Ground-space overlaps and the gap of a 5-state chain with a matrix-product ground state

On an infinite chain with the states |0⟩, |1⟩, |2⟩, |3⟩, |4⟩, Ω has amplitudes ⋯A(s₁)A(s₂)⋯, where
A(0) = [[0,0,1], [1,0,0], [0,1,0]]
A(1) = [[0,0,2], [2,0,0], [0,−2,0]]
A(2) = [[0,1,0], [0,0,3], [−1,0,0]]
A(3) = [[0,3,0], [0,0,2], [2,0,0]]
A(4) = [[3,0,0], [0,2,0], [0,0,1]]
In H = Σhᵢ, each h projects 2 adjacent sites on the kernel of their density matrix in Ω. Bound the bulk gap Δ.

All bounds are rounded outwards (lower ones down, upper ones up). Percentages come from the printed bounds.

The entries of A(s₁)A(s₂) give the 2-site states that occur in Ω:
(1,1): −|02⟩ + 2|03⟩ − 2|12⟩ + 4|13⟩ + |20⟩ + 2|21⟩ + 3|30⟩ + 6|31⟩ + 9|44⟩
(1,2): |00⟩ − 2|01⟩ + 2|10⟩ − 4|11⟩ + 2|24⟩ + 6|34⟩ + 3|42⟩ + 9|43⟩
(1,3): |04⟩ + 2|14⟩ + 3|22⟩ + 2|23⟩ + 9|32⟩ + 6|33⟩ + 3|40⟩ + 6|41⟩
(2,1): 3|04⟩ + 6|14⟩ − 3|22⟩ + 6|23⟩ − 2|32⟩ + 4|33⟩ + 2|40⟩ + 4|41⟩
(2,2): |02⟩ + 3|03⟩ + 2|12⟩ + 6|13⟩ + 3|20⟩ − 6|21⟩ + 2|30⟩ − 4|31⟩ + 4|44⟩
(2,3): |00⟩ + 2|01⟩ + 2|10⟩ + 4|11⟩ + 3|24⟩ + 2|34⟩ + 6|42⟩ + 4|43⟩
(3,1): |00⟩ + 2|01⟩ − 2|10⟩ − 4|11⟩ − 3|24⟩ + 6|34⟩ − |42⟩ + 2|43⟩
(3,2): 2|04⟩ − 4|14⟩ − |22⟩ − 3|23⟩ + 2|32⟩ + 6|33⟩ + |40⟩ − 2|41⟩
(3,3): 3|02⟩ + 2|03⟩ − 6|12⟩ − 4|13⟩ − |20⟩ − 2|21⟩ + 2|30⟩ + 4|31⟩ + |44⟩
They span 9 of 25 dimensions. Products of length 2 span all 3×3 matrices and 3 sites have exactly 9 zero-energy states. So on any longer stretch those differ only by their end indices, and Ω is the infinite chain's only one.

Lower bounds. Let εₘ be the least nonzero level of m consecutive terms with open ends. Terms more than 1 apart commute, so their products are ≥ 0, and ‖h‖ ≤ 1. Squaring the block and adding its translates, as Knabe did, then gives Δ ≥ (mεₘ − 1)/(m − 1), which no length below makes positive. A semidefinite program also finds a γ for which H² − γH splits into positive m-term pieces and positive distant products, so Δ ≥ γ.
m | largest matrix | εₘ ≥ | unknowns in the program | γ | seconds
2 | 42 | 0.1083 | 51 | fails (≈ −0.50) | 0.05
3 | 209 | 0.0927 | 2301 | 0.0477 | 7

The transfer map E(X) = ΣA(s)XA(s)ᵀ is [[9,10,5], [5,4,13], [5,5,1]] on X₁₁,X₂₂,X₃₃ and [[6,9,5], [−3,2,1], [5,−3,3]] on X₁₂,X₂₃,X₃₁ (likewise transposed). From (x + 4)(x + 1)(x − 19)(x³ − 11x² + 41x − 175)² = 0 its top eigenvalue is λ = 19, with left eigenvector L = diag(1, 1, 1) and right R = diag(41, 31, 20). The next in modulus is 8.60, so the correlation length is 1.26.

Inner products of n-site ground states are entries of Eⁿ, here block by block:
E²: [[156,155,180], [130,131,90], [75,75,91]]; [[34,57,54], [−19,−26,−10], [54,30,31]]
E³: [[3079,3080,2975], [2275,2274,2443], [1505,1505,1441]]; [[303,258,389], [−86,−193,−151], [389,453,393]]
They fix δ = ‖G_XY G_YZ − G_XYZ‖, where G projects on the zero-energy states of adjacent stretches X, Y, Z. Following Fannes, Nachtergaele and Werner, cover the chain by blocks XY of m terms, s = |X| = |Z| sites apart. Each is at least εₘ(1 − G), and those projectors add up to an operator with gap at least 1 − 2δ. Averaging over the s placements gives Δ ≥ (s/m)εₘ(1 − 2δ):
2+1+2 sites: δ ≤ 0.699, no bound
2+2+2 sites: δ ≤ 0.359, Δ ≥ (2/3)·0.0927·0.282 ≥ 0.0174
Nachtergaele's martingale method instead sorts an excitation by the leftmost site Z at which it leaves the ground space. If YZ has n sites and m terms, X is infinite and δ√n < 1, then Δ ≥ εₘ(1 − δ√n)²/m:
∞+2+1 sites: δ ≤ 0.366, δ√3 ≤ 0.634, Δ ≥ 0.1083·0.366²/2 ≥ 0.00725
∞+3+1 sites: δ ≤ 0.157, δ√4 ≤ 0.314, Δ ≥ 0.0927·0.686²/3 ≥ 0.0145

One site has density matrix [[92,60,0,0,0], [60,368,0,0,0], [0,0,252,131,0], [0,0,131,523,0], [0,0,0,0,513]]/1748. A single mode Σₓe^(ikx)(Oₓ − ⟨O⟩)Ω is orthogonal to Ω, so Δ is at most its energy f/S, where f and S are the Fourier sums over all x of ⟨O₀†HOₓ⟩ and of the connected Cₓ = ⟨O₀†Oₓ⟩. Cₓ and S come from unrounded values. The 9 best distinct bounds from the |s⟩⟨t|, with k the best multiple of π/2 or π/3 for each O:
O | ⟨O⟩ | C₀, C₁, C₂ | f | k | S | Δ ≤
|1⟩⟨0| | 15/437 | 0.0515, −0.00744, 0.00420 | 0.0493 − 0.00659 cos k | π | 0.0773 | 0.724
|1⟩⟨3| | 0 | 523/1748, −20/8303, −0.0116 | 0.283 − 0.00279 cos k | π/2 | 0.323 | 0.877
|1⟩⟨4| | 0 | 27/92, 16/361, 0.0229 | 0.3004 − 0.007309 cos k | 0 | 0.4515 | 0.650
|3⟩⟨0| | 0 | 1/19, 128/8303, 0.00596 | 0.04499 − 0.0005550 cos k | 0 | 0.1033 | 0.431
|3⟩⟨1| | 0 | 4/19, −20/8303, −0.0116 | 0.1799 − 0.004166 cos k | π/2 | 0.2345 | 0.768
|3⟩⟨4| | 0 | 27/92, 0.0700, 0.0420 | 0.235 − 0.0187 cos k | 0 | 0.578 | 0.375
|4⟩⟨0| | 0 | 1/19, 4/361, 0.00639 | 0.0577 + 0.000690 cos k | 0 | 0.0998 | 0.586
|4⟩⟨1| | 0 | 4/19, 16/361, 0.0229 | 0.2310 + 0.03424 cos k | 0 | 0.3685 | 0.720
|4⟩⟨3| | 0 | 523/1748, 0.0700, 0.0420 | 0.3155 + 0.007646 cos k | 0 | 0.5835 | 0.554
Optimizing a plane wave of one tensor that replaces the A's on 1, 2, 3 sites (36, 180, 900 parameters, 7 s) gives Δ ≤ 0.124, 0.106, 0.104 at k = 0.

So 0.0477 ≤ Δ ≤ 0.104, a width of 54% of the upper bound. Overlapping blocks reach 17% of the upper bound, and the martingale method 14%.